# A lower bound that keeps the on-site repulsion, by freezing one spin at a time: 6 electrons in 5 orbitals of cyclopropylamine

Cyclopropylamine (C₃H₇N, SMILES NC1CC1, with its heavy atoms numbered from the left). Bond lengths in Å: N–C2 1.43; C3–C4 1.50. We keep 6 electrons in 5 atom-centred combinations of RHF/cc-pVDZ orbitals, and freeze the other 26. They are 1 = sp(C3→C4), 2 = sp(C4→C3), 3 = sp(N), 4 = sp(N→C2), 5 = sp(C2→N). Only the Coulomb integrals (pp|qq) and the larger exchange integrals (pq|pq) are kept, and the mean field of the others is included in h.

H = Σ h_pq E_pq + ½ Σ (pq|rs) (E_pq E_rs − δ_qr E_ps), where E_pq = a†_p↑ a_q↑ + a†_p↓ a_q↓. It is defined by these rounded integrals, in units of 10 millihartree, with h_pq = h_qp and (pq|rs) = (qp|rs) = (rs|pq). Any others are zero.
h11 = −178, h22 = −176, h33 = −259, h44 = −285, h55 = −231, h12 = −40, h13 = −1, h14 = −2, h15 = 3, h24 = −2, h25 = 3, h34 = −7, h35 = −6, h45 = −48
(11|11) = 76, (11|22) = 47, (11|33) = 19, (11|44) = 22, (11|55) = 30, (22|22) = 76, (22|33) = 19, (22|44) = 22, (22|55) = 30, (33|33) = 71, (33|44) = 65, (33|55) = 38, (44|44) = 93, (44|55) = 53, (55|55) = 81
(34|34) = 6

Proved bounds are rounded outwards, gaps and percentages come from the printed bounds, and a number after “at most” is rounded up. Means, estimates and other approximate numbers below are rounded one at a time, so a list of them can miss its exact total in the last digit, and one that shows as zero may just be small.

The aim is to bound the lowest energy E of 6 electrons from below, by an argument whose matrices have only one row for each orbital. Write n1 = E_11, T12 = E_12 + E_21 and so on, and |A|² = A†A.

## A trial state

For an upper bound use a Gutzwiller state ψ. Start from the determinant with these molecular orbitals, given as unnormalized combinations of orbitals 1 to 5:
two electrons in each of (20, 20, 0, 1, −1), (0, 0, 1, 0, 0) and (0, 0, 0, 5, 4)
Expand it in occupations of the original orbitals, and multiply each term by g_p for every doubly occupied p, with g = (0.85, 0.85, 0.7, 0.8, 0.9).
Summing exactly over its 25 determinants gives, for the occupations and the main hops,
⟨n1⟩ ≈ 1.00, ⟨n2⟩ ≈ 1.00, ⟨n3⟩ ≈ 2.00, ⟨n4⟩ ≈ 1.14, ⟨n5⟩ ≈ 0.87, ⟨T12⟩ ≈ 1.97, ⟨T34⟩ ≈ 0.00, ⟨T35⟩ ≈ 0.00, ⟨T45⟩ ≈ 1.95
The one-electron part of H has the mean −1569.15 and the repulsion 583.52, both rounded up, so E ≤ −985.63.

## Dropping the fluctuations

Measure the charges from round values near their means, δn = n − (1, 1, 2, 1.1, 0.9), and let W = ½ Σ (pp|qq) δn_p δn_q, summed over all p and q. Each exchange integral contributes ½ (pq|pq)(T_pq² − n_p − n_q) to H. Centre its square in the same way, and let
X = 3 T34²
Then
H − W − X = −796.34 − 3.8 n1 − 1.8 n2 − 11.8 n3 − 10.5 n4 − 4.3 n5 − 40 T12 − T13 − 2 T14 + 3 T15 − 2 T24 + 3 T25 − 7 T34 − 6 T35 − 48 T45
Call the matrix of this one-electron operator F. Its eigenvalues, rounded down and checked exactly, are −57.4, −43.11, −9.93, 37.22 and 41. The Coulomb matrix (pp|qq) is positive definite, so dropping W and X and filling the lowest levels gives Onsager's bound, E ≥ −796.34 − 2·57.4 − 2·43.11 − 2·9.93 = −1017.22.

That is about 31.59 below the upper bound, and ⟨W⟩ in ψ accounts for 26.38 of it, because hopping keeps the charges fluctuating:
⟨δn1²⟩ ≈ 0.42, ⟨δn2²⟩ ≈ 0.42, ⟨δn3²⟩ ≈ 0.00, ⟨δn4²⟩ ≈ 0.41, ⟨δn5²⟩ ≈ 0.41

## How much on-site repulsion can be kept

The next argument can handle on-site terms ½ u_p δn_p², so take as much of them out of W as leaves the rest a sum of squares. Then Σ u_p c_p² can't exceed Σ (pp|qq) c_p c_q for any charges c that add up to zero. The tightest limits from moving one charge between two orbitals, along with the tightest for each orbital, are
u1 + u2 ≤ 58, u3 + u4 ≤ 34, u3 + u5 ≤ 76, u4 + u5 ≤ 68
W is smallest on a pattern of charges near c = (1, 0, −4, 4, −1), which gives the limit u1 + 16 u3 + 16 u4 + u5 ≤ 545.
Each unit of u_p gains about ½ ⟨δn_p²⟩, and the estimates here use unrounded values. Equal values can go up to about 15.7, for an estimated gain of 13.1. By this estimate, it is better to spend where the fluctuation is largest for its coefficient in these limits. Within the limits from every possible c, we maximize a weighted sum of the √(u_p + ū), where ū is the limit for equal values. We try weighting by the fluctuations, and then by how fast each u_p raises the next argument's bound, and keep the u with the higher bound. Tuning numerically gives
u = (28, 28, 0, 18, 34), with an estimated gain of 22.5.
With these values, the rest of W is smallest on a pattern of charges near c = (0, 1, −1, 2, −2), which gives the limit u2 + u3 + 4 u4 + 4 u5 ≤ 241.
The δn add up to zero, so eliminate δn5 from W′ = W − ½ Σ u_p δn_p² and complete the square in each of the others in turn. The weights are about 18, 0.99, 21 and 0.29, all positive, so W′ ≥ 0, and dropping it leaves a Hubbard model.

## Freezing one spin at a time

Let z_p = n_p − 1 and s_pσ = 2 a†_pσ a_pσ − 1, which is ±1. Then ½ u_p z_p² = Δ_p (1 + s_p↑ s_p↓), with Δ = u/4. Following Langer and Mattis, give half of this interaction to each spin. The up electrons then move in a potential ±Δ_p that the down electrons set:
K↑ = Σ M_pq (a†_p↑ a_q↑ − ½ δ_pq), with M_pq = f_pq + δ_pq Δ_p s_p↓,
and likewise for K↓. Off the diagonal, f = F. On it, f_pp = F_pp − u_p z̄_p − μ − v_p, where z̄ = z − δn is roughly the mean of z, and μ is a chemical potential, which is tuned, and usually puts zero between the filled and empty eigenvalues of f, or near a half-filled one. The terms v_p z_p are held back to cancel ones that the squares will produce, so v is adjusted to match those, both before and after the squares are rounded. Take
Δ = (7, 7, 0, 4.5, 8.5)
z̄ = (0, 0, 1, 0.1, −0.1)
μ = −1
v = (−0.4, −0.1, 0, −0.6, 0.6)
Then f has the diagonal (−2.4, −0.7, −10.8, −10.7, −0.5). The constant gains tr F + Σ Δ + ½ Σ u z̄² + μ Σ z, and becomes −796.34 − 32.2 + 27 + 0.26 − 1 = −802.28. So
H ≥ K↑ + K↓ − 802.28 − 0.4 z1 − 0.1 z2 − 0.6 z4 + 0.6 z5

For two vectors χ and φ, let C = Σ χ_p a_p↑ and B = Σ (Mφ)_p a_p↑. The s_p↓ commute with every a_q↑, so B†B + BB† is just |Mφ|², and the terms with six fermion operators cancel between these two squares:
|wC + B|² + |wC† − B†|² = w² |χ|² + |Mφ|² + w ([C†, B] + [B†, C])
If the χ and φ run over dual bases, the commutators add up to 4K↑. Since s² = 1, |Mφ|² = φ·Qφ + 2 Σ Δ_p φ_p (fφ)_p s_p↓, where Q = f² + Δ². So, dividing by 4w and adding the two spins,
K↑ + K↓ ≥ −Σ (w |χ|² + φ·Qφ/w)/2 − Σ r_p z_p, with r_p = Δ_p Σ φ_p (fφ)_p/w,
where the unlabelled sums run over the basis, and each member has its own w > 0. Call the first sum the cost. The lower triangle of Q, rounded, is
1: 1669
2: 137, 1662
3: 9, 36, 203
4: −31, −41, 441, 2496
5: −27, −28, 401, 568, 2431

## Choosing the basis

The simplest choice makes χ = φ each orbital in turn, with w = √Q_pp. The cost is then about 40.9 + 40.8 + 14.2 + 50.0 + 49.3 = 195.2, which would give about −997.5 if the terms in z still cancelled. That wastes the off-diagonal part of Q. Replacing the basis vector φ⁽ᵏ⁾ by φ⁽ᵏ⁾ − x φ⁽ʲ⁾, and χ⁽ʲ⁾ by χ⁽ʲ⁾ + x χ⁽ᵏ⁾, keeps the bases dual. To second order it is best at x = Q_jk/(w_j (w_j + w_k)), where it gains Q_jk²/(2 w_j w_k (w_j + w_k)). These are the pairs with a Q_jk that is not rounded to zero, or the twelve largest if there are more, worked out from the unrounded Q.

| j, k | x | estimated gain |
| --- | --- | --- |
| 1, 2 | 0.04 | 0.07 |
| 1, 3 | 0.00 | 0.00 |
| 1, 4 | −0.01 | 0.00 |
| 1, 5 | −0.01 | 0.00 |
| 2, 3 | 0.02 | 0.02 |
| 2, 4 | −0.01 | 0.00 |
| 2, 5 | −0.01 | 0.00 |
| 3, 4 | 0.48 | 2.13 |
| 3, 5 | 0.44 | 1.80 |
| 4, 5 | 0.11 | 0.66 |

No basis can bring the cost below the trace of √Q, which is about 190.2. That is reached when Σ w χχᵀ = √Q, so take the χ from completing squares in √Q, which to first order gives the x above. We choose the basis before the last adjustment of v, and so with a Q slightly different from the one shown. The dual vectors φ form a triangular matrix. Round it to one decimal, move entries below its diagonal by 0.1 where that lowers the cost, and drop those that gain almost nothing. The χ are then the exact duals of the φ, and are shown rounded. Each w is near √(φ·Qφ/|χ|²), and each cost (w |χ|² + φ·Qφ/w)/2 is rounded up.

| φ | χ | φ·Qφ | w | cost |
| --- | --- | --- | --- | --- |
| (1, 0, 0, 0, 0) | (1, 0, 0, 0, 0) | 1669 | 41 | 40.86 |
| (0, 1, 0, 0, 0) | (0, 1, 0, 0, 0) | 1662.5 | 41 | 40.78 |
| (0, 0, 1, 0, 0) | (0, 0, 1, 0.6, 0.6) | 202.64 | 11 | 18.68 |
| (0, 0, −0.6, 1, 0) | (0, 0, 0, 1, 0) | 2040 | 45 | 45.17 |
| (0, 0, −0.6, 0, 1) | (0, 0, 0, 0, 1) | 2022.5 | 45 | 44.98 |

They give r ≈ (−0.410, −0.120, 0.000, −0.650, 0.586). Since |z_p| ≤ 1, what is left of Σ (v_p − r_p) z_p is at least −0.1. Hence
E ≥ −802.28 − 40.86 − 40.78 − 18.68 − 45.17 − 44.98 − 0.1 = −992.85
which closes 77% of the gap between Onsager's bound and the upper bound.

## Where the slack is

The lower bound is at most 7.22 below the upper bound. Evaluating each nonnegative part in ψ shows where that slack lies.

| part | slack |
| --- | --- |
| W′, the repulsion that was dropped | 3.85 |
| X, the exchange squares | 2.58 |
| the squares of the first row | 0.11 |
| the squares of the second row | 0.02 |
| the squares of the third row | 0.17 |
| the squares of the fourth row | 0.10 |
| the squares of the fifth row | 0.25 |
| rounding, and the leftover terms in z | 0.14 |

## Result

So −992.85 ≤ E ≤ −985.63 is proved for this Hamiltonian. The window is 7.22 wide (about 72 millihartree). Diagonalizing in floating point gives E ≈ −985.75, which isn't part of the proof.

# The same method for 6 electrons in 5 orbitals of cyclopropylamine with its N–C2 bond stretched to 2.00 Å

Cyclopropylamine (C₃H₇N, SMILES NC1CC1, with its heavy atoms numbered from the left), with its N–C2 bond stretched from 1.43 to 2.00 Å. Bond lengths in Å: C3–C4 1.50. We keep 6 electrons in 5 atom-centred combinations of RHF/cc-pVDZ orbitals, and freeze the other 26. They are 1 = sp(C3→C4), 2 = sp(C4→C3), 3 = sp(N), 4 = sp(N→C2), 5 = sp(C2→N). Only the Coulomb integrals (pp|qq) and the larger exchange integrals (pq|pq) are kept, and the mean field of the others is included in h.

H = Σ h_pq E_pq + ½ Σ (pq|rs) (E_pq E_rs − δ_qr E_ps), where E_pq = a†_p↑ a_q↑ + a†_p↓ a_q↓. It is defined by these rounded integrals, in units of 10 millihartree, with h_pq = h_qp and (pq|rs) = (qp|rs) = (rs|pq). Any others are zero.
h11 = −168, h22 = −167, h33 = −246, h44 = −244, h55 = −196, h12 = −39, h14 = −1, h15 = 5, h24 = −1, h25 = 5, h34 = −7, h35 = −6, h45 = −19
(11|11) = 76, (11|22) = 47, (11|33) = 16, (11|44) = 19, (11|55) = 30, (22|22) = 76, (22|33) = 16, (22|44) = 18, (22|55) = 30, (33|33) = 74, (33|44) = 61, (33|55) = 29, (44|44) = 75, (44|55) = 37, (55|55) = 69
(34|34) = 6

The aim is to bound the lowest energy E of 6 electrons from below, by an argument whose matrices have only one row for each orbital.

## A trial state

For an upper bound use a Gutzwiller state ψ. Start from the determinant with these molecular orbitals, given as unnormalized combinations of orbitals 1 to 5:
two electrons in each of (50, 50, 0, 3, −6), (0, 0, 1, 0, 0) and (0, 0, 0, 50, 31)
Expand it in occupations of the original orbitals, and multiply each term by g_p for every doubly occupied p, with g = (0.85, 0.85, 1, 0.5, 0.85).
Summing exactly over its 25 determinants gives, for the occupations and the main hops,
⟨n1⟩ ≈ 0.99, ⟨n2⟩ ≈ 0.99, ⟨n3⟩ ≈ 2.00, ⟨n4⟩ ≈ 1.13, ⟨n5⟩ ≈ 0.88, ⟨T12⟩ ≈ 1.96, ⟨T15⟩ ≈ −0.17, ⟨T25⟩ ≈ −0.17, ⟨T34⟩ ≈ 0.00, ⟨T35⟩ ≈ 0.00, ⟨T45⟩ ≈ 1.81
The one-electron part of H has the mean −1386.589 and the repulsion 521.939, both rounded up, so E ≤ −864.65.

## Dropping the fluctuations

Measure the charges from round values near their means, δn = n − (1, 1, 2, 1.1, 0.9), and let W = ½ Σ (pp|qq) δn_p δn_q, summed over all p and q. Each exchange integral contributes ½ (pq|pq)(T_pq² − n_p − n_q) to H. Centre its square in the same way, and let
X = 3 T34²
Then
H − W − X = −726.05 − 3.1 n1 − 3.2 n2 − 12.8 n3 − 9.7 n4 − 9.7 n5 − 39 T12 − T14 + 5 T15 − T24 + 5 T25 − 7 T34 − 6 T35 − 19 T45
Its eigenvalues, rounded down and checked exactly, are −44.08, −31.78, −8.52, 10.01 and 35.85. The Coulomb matrix (pp|qq) is positive definite, so dropping W and X and filling the lowest levels gives Onsager's bound, E ≥ −726.05 − 2·44.08 − 2·31.78 − 2·8.52 = −894.81.

That is about 30.16 below the upper bound, and ⟨W⟩ in ψ accounts for 23.06 of it, because hopping keeps the charges fluctuating:
⟨δn1²⟩ ≈ 0.42, ⟨δn2²⟩ ≈ 0.42, ⟨δn3²⟩ ≈ 0.00, ⟨δn4²⟩ ≈ 0.30, ⟨δn5²⟩ ≈ 0.31

## How much on-site repulsion can be kept

The next argument can handle on-site terms ½ u_p δn_p², so take as much of them out of W as leaves the rest a sum of squares. Then Σ u_p c_p² can't exceed Σ (pp|qq) c_p c_q for any charges c that add up to zero. The tightest limits from moving one charge between two orbitals, along with the tightest for each orbital, are
u1 + u2 ≤ 58, u1 + u5 ≤ 85, u3 + u4 ≤ 27, u4 + u5 ≤ 70
Equal values can go up to about 12.8, for an estimated gain of 9.3. Tuning numerically gives
u = (31, 26, 0, 14, 34), with an estimated gain of 19.3.
With these values, the rest of W is smallest on a pattern of charges near c = (−2, 1, 1, −2, 2), which gives the limit 4 u1 + u2 + u3 + 4 u4 + 4 u5 ≤ 346.
The δn add up to zero, so eliminate δn5 from W′ = W − ½ Σ u_p δn_p² and complete the square in each of the others in turn. The weights are about 10, 0.40, 24 and 0.33, all positive, so W′ ≥ 0, and dropping it leaves a Hubbard model.

## Freezing one spin at a time

Take
Δ = (7.75, 6.5, 0, 3.5, 8.5)
z̄ = (0, 0, 1, 0.1, −0.1)
μ = −2
v = (−0.1, −0.1, 0, −0.6, 0.5)
Then f has the diagonal (−1, −1.1, −10.8, −8.5, −4.8). The constant gains tr F + Σ Δ + ½ Σ u z̄² + μ Σ z, and becomes −726.05 − 38.5 + 26.25 + 0.24 − 2 = −740.06. So
H ≥ K↑ + K↓ − 740.06 − 0.1 z1 − 0.1 z2 − 0.6 z4 + 0.5 z5

The lower triangle of Q, rounded, is
1: 1608
2: 108, 1590
3: −23, −23, 202
4: −47, −46, 249, 497
5: −205, −206, 227, 285, 542

## Choosing the basis

The simplest choice makes χ = φ each orbital in turn, with w = √Q_pp. The cost is then about 40.1 + 39.9 + 14.2 + 22.3 + 23.3 = 139.8, which would give about −879.9 if the terms in z still cancelled. That wastes the off-diagonal part of Q. These are the pairs with a Q_jk that is not rounded to zero, or the twelve largest if there are more, worked out from the unrounded Q.

| j, k | x | estimated gain |
| --- | --- | --- |
| 1, 2 | 0.03 | 0.05 |
| 1, 3 | −0.01 | 0.01 |
| 1, 4 | −0.02 | 0.02 |
| 1, 5 | −0.08 | 0.35 |
| 2, 3 | −0.01 | 0.01 |
| 2, 4 | −0.02 | 0.02 |
| 2, 5 | −0.08 | 0.36 |
| 3, 4 | 0.48 | 2.69 |
| 3, 5 | 0.43 | 2.07 |
| 4, 5 | 0.28 | 1.71 |

No basis can bring the cost below the trace of √Q, which is about 132.4. That is reached when Σ w χχᵀ = √Q, so take the χ from completing squares in √Q, which to first order gives the x above.

| φ | χ | φ·Qφ | w | cost |
| --- | --- | --- | --- | --- |
| (1, 0, 0, 0, 0) | (1, 0, 0, 0, −0.1) | 1608.1 | 40 | 40.31 |
| (0, 1, 0, 0, 0) | (0, 1, 0, 0, −0.1) | 1590.5 | 40 | 40.09 |
| (0, 0, 1, 0, 0) | (0, 0, 1, 0.6, 0.56) | 201.64 | 11 | 18.38 |
| (0, 0, −0.6, 1, 0) | (0, 0, 0, 1, 0.1) | 270.2 | 16 | 16.53 |
| (0.1, 0.1, −0.5, −0.1, 1) | (0, 0, 0, 0, 1) | 297.54 | 17 | 17.26 |

They give r ≈ (−0.144, −0.137, 0.000, −0.635, 0.550). Since |z_p| ≤ 1, what is left of Σ (v_p − r_p) z_p is at least −0.17. Hence
E ≥ −740.06 − 40.31 − 40.09 − 18.38 − 16.53 − 17.26 − 0.17 = −872.8
which closes 73% of the gap between Onsager's bound and the upper bound.

## Where the slack is

The lower bound is at most 8.15 below the upper bound.

| part | slack |
| --- | --- |
| W′, the repulsion that was dropped | 3.75 |
| X, the exchange squares | 2.60 |
| the squares of the first row | 0.14 |
| the squares of the second row | 0.12 |
| the squares of the third row | 0.61 |
| the squares of the fourth row | 0.36 |
| the squares of the fifth row | 0.34 |
| rounding, and the leftover terms in z | 0.22 |
| rounding of the total and of the rows above | 0.01 |

## Result

So −872.80 ≤ E ≤ −864.65 is proved for this Hamiltonian. The window is 8.15 wide (about 82 millihartree). Diagonalizing in floating point gives E ≈ −864.85, which isn't part of the proof.

# The same method for 6 electrons in 5 orbitals of cyclopropylamine with its N–C2 bond stretched to 3.60 Å

Cyclopropylamine (C₃H₇N, SMILES NC1CC1, with its heavy atoms numbered from the left), with its N–C2 bond stretched from 1.43 to 3.60 Å. Bond lengths in Å: C3–C4 1.50. We keep 6 electrons in 5 atom-centred combinations of RHF/cc-pVDZ orbitals, and freeze the other 26. They are 1 = sp(C3→C4), 2 = sp(C4→C3), 3 = sp(N), 4 = p(N→C2), 5 = p(C2→N). Only the Coulomb integrals (pp|qq) and the larger exchange integrals (pq|pq) are kept, and the mean field of the others is included in h.

H = Σ h_pq E_pq + ½ Σ (pq|rs) (E_pq E_rs − δ_qr E_ps), where E_pq = a†_p↑ a_q↑ + a†_p↓ a_q↓. It is defined by these rounded integrals, in units of 10 millihartree, with h_pq = h_qp and (pq|rs) = (qp|rs) = (rs|pq). Any others are zero.
h11 = −153, h22 = −153, h33 = −232, h44 = −199, h55 = −149, h12 = −39, h14 = −1, h15 = 7, h24 = −1, h25 = 7, h34 = −2, h35 = −2, h45 = −5
(11|11) = 77, (11|22) = 47, (11|33) = 12, (11|44) = 13, (11|55) = 30, (22|22) = 77, (22|33) = 11, (22|44) = 13, (22|55) = 30, (33|33) = 76, (33|44) = 58, (33|55) = 17, (44|44) = 60, (44|55) = 19, (55|55) = 58
(34|34) = 7

The aim is to bound the lowest energy E of 6 electrons from below, by an argument whose matrices have only one row for each orbital.

## A trial state

For an upper bound use a Gutzwiller state ψ. Start from the determinant with these molecular orbitals, given as unnormalized combinations of orbitals 1 to 5:
two electrons in each of (10, 10, 0, 1, −3), (0, 0, 1, 0, 0) and (0, 0, 0, 10, 3)
Expand it in occupations of the original orbitals, and multiply each term by g_p for every doubly occupied p, with g = (0.8, 0.8, 0.7, 0.1, 0.7).
Summing exactly over its 25 determinants gives, for the occupations and the main hops,
⟨n1⟩ ≈ 0.98, ⟨n2⟩ ≈ 0.98, ⟨n3⟩ ≈ 2.00, ⟨n4⟩ ≈ 1.04, ⟨n5⟩ ≈ 1.00, ⟨T12⟩ ≈ 1.92, ⟨T15⟩ ≈ −0.26, ⟨T25⟩ ≈ −0.26, ⟨T34⟩ ≈ 0.00, ⟨T45⟩ ≈ 1.00
The one-electron part of H has the mean −1203.475 and the repulsion 433.734, both rounded up, so E ≤ −769.74.

## Dropping the fluctuations

Measure the charges from round values near their means, δn = n − (1, 1, 2, 1, 1), and let W = ½ Σ (pp|qq) δn_p δn_q, summed over all p and q. Each exchange integral contributes ½ (pq|pq)(T_pq² − n_p − n_q) to H. Centre its square in the same way, and let
X = 3.5 T34²
Then
H − W − X = −636 − 0.5 n1 − 2.5 n2 − 23.5 n3 − 11.5 n4 − 7 n5 − 39 T12 − T14 + 7 T15 − T24 + 7 T25 − 2 T34 − 2 T35 − 5 T45
Its eigenvalues, rounded down and checked exactly, are −43.24, −24.23, −13.52, −1.55 and 37.51. The Coulomb matrix (pp|qq) is positive definite, so dropping W and X and filling the lowest levels gives Onsager's bound, E ≥ −636 − 2·43.24 − 2·24.23 − 2·13.52 = −797.98.

That is about 28.24 below the upper bound, and ⟨W⟩ in ψ accounts for 15.53 of it, because hopping keeps the charges fluctuating:
⟨δn1²⟩ ≈ 0.39, ⟨δn2²⟩ ≈ 0.39, ⟨δn3²⟩ ≈ 0.00, ⟨δn4²⟩ ≈ 0.08, ⟨δn5²⟩ ≈ 0.10

## How much on-site repulsion can be kept

The next argument can handle on-site terms ½ u_p δn_p², so take as much of them out of W as leaves the rest a sum of squares. Then Σ u_p c_p² can't exceed Σ (pp|qq) c_p c_q for any charges c that add up to zero. The tightest limits from moving one charge between two orbitals, along with the tightest for each orbital, are
u1 + u2 ≤ 60, u1 + u5 ≤ 75, u2 + u5 ≤ 75, u3 + u4 ≤ 20
Equal values can go up to about 9.3, for an estimated gain of 4.5. Tuning numerically gives
u = (27, 31, 0, 12, 32), with an estimated gain of 13.5.
With these values, the rest of W is smallest on a pattern of charges near c = (1, 0, −2, 3, −2), which gives the limit u1 + 4 u3 + 9 u4 + 4 u5 ≤ 275.
The δn add up to zero, so eliminate δn5 from W′ = W − ½ Σ u_p δn_p² and complete the square in each of the others in turn. The weights are about 8.0, 0.72, 29 and 0.61, all positive, so W′ ≥ 0, and dropping it leaves a Hubbard model.

## Freezing one spin at a time

Take
Δ = (6.75, 7.75, 0, 3, 8)
z̄ = (0, 0, 1, 0, 0)
μ = −9
v = (0.3, 0, 0, −0.9, 1.3)
Then f has the diagonal (8.2, 6.5, −14.5, −1.6, 0.7). The constant gains tr F + Σ Δ + ½ Σ u z̄² + μ Σ z, and becomes −636 − 45 + 25.5 − 9 = −664.5. So
H ≥ K↑ + K↓ − 664.5 + 0.3 z1 − 0.9 z4 + 1.3 z5

The lower triangle of Q, rounded, is
1: 1684
2: −523, 1673
3: −12, −12, 218
4: −3, −1, 42, 43
5: −206, −218, 38, −6, 191

## Choosing the basis

The simplest choice makes χ = φ each orbital in turn, with w = √Q_pp. The cost is then about 41.0 + 40.9 + 14.8 + 6.5 + 13.8 = 117.0, which would give about −781.5 if the terms in z still cancelled. That wastes the off-diagonal part of Q. These are the pairs with a Q_jk that is not rounded to zero, or the twelve largest if there are more, worked out from the unrounded Q.

| j, k | x | estimated gain |
| --- | --- | --- |
| 1, 2 | −0.16 | 1.00 |
| 1, 3 | −0.01 | 0.00 |
| 1, 4 | 0.00 | 0.00 |
| 1, 5 | −0.09 | 0.68 |
| 2, 3 | −0.01 | 0.00 |
| 2, 4 | 0.00 | 0.00 |
| 2, 5 | −0.10 | 0.76 |
| 3, 4 | 0.13 | 0.43 |
| 3, 5 | 0.09 | 0.12 |
| 4, 5 | −0.04 | 0.01 |

No basis can bring the cost below the trace of √Q, which is about 113.1. That is reached when Σ w χχᵀ = √Q, so take the χ from completing squares in √Q, which to first order gives the x above.

| φ | χ | φ·Qφ | w | cost |
| --- | --- | --- | --- | --- |
| (1, 0, 0, 0, 0) | (1, −0.2, 0, 0, −0.08) | 1684 | 40 | 41.98 |
| (0.2, 1, 0, 0, 0) | (0, 1, 0, 0, −0.1) | 1531 | 39 | 39.33 |
| (0, 0, 1, 0, 0) | (0, 0, 1, 0.1, 0.09) | 218.3 | 15 | 14.92 |
| (0, 0, −0.1, 1, 0) | (0, 0, 0, 1, −0.1) | 36.3 | 6 | 6.06 |
| (0.1, 0.1, −0.1, 0.1, 1) | (0, 0, 0, 0, 1) | 123.5 | 11 | 11.12 |

They give r ≈ (0.325, −0.001, 0.000, −0.841, 1.309). Since |z_p| ≤ 1, what is left of Σ (v_p − r_p) z_p is at least −0.1. Hence
E ≥ −664.5 − 41.98 − 39.33 − 14.92 − 6.06 − 11.12 − 0.1 = −778.01
which closes 71% of the gap between Onsager's bound and the upper bound.

## Where the slack is

The lower bound is at most 8.27 below the upper bound.

| part | slack |
| --- | --- |
| W′, the repulsion that was dropped | 2.07 |
| X, the exchange squares | 3.37 |
| the squares of the first row | 0.21 |
| the squares of the second row | 0.23 |
| the squares of the third row | 0.21 |
| the squares of the fourth row | 0.88 |
| the squares of the fifth row | 1.17 |
| rounding, and the leftover terms in z | 0.13 |

## Result

So −778.01 ≤ E ≤ −769.74 is proved for this Hamiltonian. The window is 8.27 wide (about 83 millihartree). Diagonalizing in floating point gives E ≈ −769.92, which isn't part of the proof.